Ground state of 17 particles with the Riesz repulsion 1/r² on a prolate spheroid

17 identical classical particles lie on the spheroid ρ² + (z/3)² = 1 (ρ is the distance from the z axis). Each of the 136 pairs adds v = 1/r², with r the straight-line distance. Enclose the lowest energy E₀ over all configurations.

Bounds are rounded outwards (lower ones down, upper ones up) after allowing for numerical error, which can move even a round value. Gaps come from the printed bounds, and shares of the gap are rounded so that they add up.

The tangent in r² at r = 4.37 gives v ≥ 0.10472 − 0.0027421r² (rounded outwards). All points lie in a ball of squared radius 9, so Σ_pairs r² ≤ 2601, and E₀ ≥ 7.1. A regular 17-gon at ρ = 1 has the distances 0.367, 0.722, 1.053, 1.347, 1.596, 1.79, 1.924, 1.991. Unrounded, they give v = 7.4044, 1.9158, 0.90210, 0.55082, 0.39257, 0.31199, 0.27024, 0.25215, so E₀ ≤ 205.

The best of 600 numerical descents (point group D3h), with its particles grouped by place on the meridian, and with distances and energies from the unrounded positions:
particles | ρ | z | azimuths φ (°) | nearest r | Σv within
1 | 0 | 3 | – | 1.172 | 0
3 | 0.722 | 2.076 | 0 120 240 | 1.172 | 1.91903
3 | 0.944 | 0.988 | 60 180 300 | 1.384 | 1.12161
3 | 1 | 0 | 0 120 240 | 1.387 | 1.00000
3 | 0.944 | −0.988 | 60 180 300 | 1.384 | 1.12161
3 | 0.722 | −2.076 | 0 120 240 | 1.172 | 1.91903
1 | 0 | −3 | – | 1.172 | 0
Pairs between rows add 29.12563. The total, verified and rounded up, gives E₀ ≤ 36.2070.

Let K(x, x′) = Σ_m K_m(s, s′) cos m(φ − φ′), s being the place on the meridian. If each K_m is a positive semidefinite form in a few functions of s, then Σ_ij K, with i = j included, is a sum of squares. Subtracting it and sharing the one-body terms among the pairs gives E₀ ≥ 136 min [v − 2K(x, x′) + W(x) + W(x′)] with W = −K(x, x)/16. With functions adapted to the trial configuration above, a semidefinite program picks K at sampled positions, and the minimum is then bounded rigorously on small cells that cover all positions. Its dual, the relaxed optimum, is a pair distribution that no configuration need have. The table gives its (uncertified) particle count and mean z in zones cut midway between the rows above. Gaps are relative to 17a|v′(a)| = 17.9, with a = 1.38 the median nearest distance.
functions for m = 0, 1, … | relaxed optimum | lower bound | gap | seconds
6 2 | 1.85 at 2.94, 2.71 at 2.01, 2.23 at 0.9, 3.27 at ≈0, 2.39 at −0.86, 2.7 at −2.02, 1.85 at −2.94 | 28.81 | 41% | 5.6
8 4 2 | 1.75 at 2.88, 1.59 at 1.92, 3.35 at 1.26, 3.69 at −0.01, 3.3 at −1.28, 1.57 at −1.92, 1.75 at −2.89 | 33.41 | 16% | 5.0
10 8 5 3 | 1.25 at 2.99, 3.3 at 1.92, 2.5 at 0.82, 2.87 at ≈0, 2.53 at −0.82, 3.3 at −1.92, 1.25 at −2.99 | 35.817 | 2.2% | 6.4
13 11 9 7 5 2 | 0.99 at 3, 3.06 at 2.05, 3.04 at 0.92, 2.82 at ≈0, 3.04 at −0.92, 3.06 at −2.05, 0.99 at −3 | 36.1197 | 0.49% | 14
13 12 12 12 11 8 6 3 | 1 at 3, 2.99 at 2.07, 3.14 at 0.94, 2.74 at ≈0, 3.14 at −0.94, 2.99 at −2.07, 1 at −3 | 36.1338 | 0.41% | 24

Of the best kernel's gap of 0.0732 (with shares from unrounded values), 18% is the trial's Σ_ij K, led by m = 3 (8%), m = 0 (6%) and m = 6 (4%). Passing from sampled positions to whole cells loses 57%, and the rest is pairs above the minimum.

The number n of particles with |z| < 3 cos(7π/16) ≈ 0.585 is 3 in the trial and 3.18 in the best kernel's relaxed optimum. Adding up the table's zones by their means would give 2.74, but the cut runs through a zone. Once n is fixed, pairs with two, one or no particles there can have separate minima. For n = 3 a new kernel gives 3 × 0.2658249 + 42 × 0.2656885 + 91 × 0.2657281 ≥ 36.1376. One more kernel is made for n = 0 to 2 together and one for n = 4 to 17 together (60 s in all), and each n takes the best bound from any kernel, the earlier ones included:
n | E, at least
0 | 36.1583
1 | 36.1508
2 | 36.1412
3 | 36.1376
4 | 36.1391
5 | 36.1452
6 | 36.1513
7 | 36.1573
8 | 36.1633
9 | 36.1691
10 | 36.1748
11 | 36.1805
12 | 36.1860
13 | 36.1915
14 | 36.1969
15 | 36.2022
16 to 17 | 36.2074
Bounds above 36.2070 rule out all but n = 0 to 15 for a ground state. In all, 36.1376 ≤ E₀ ≤ 36.2070, a gap of 0.39% against the tangent's 163%.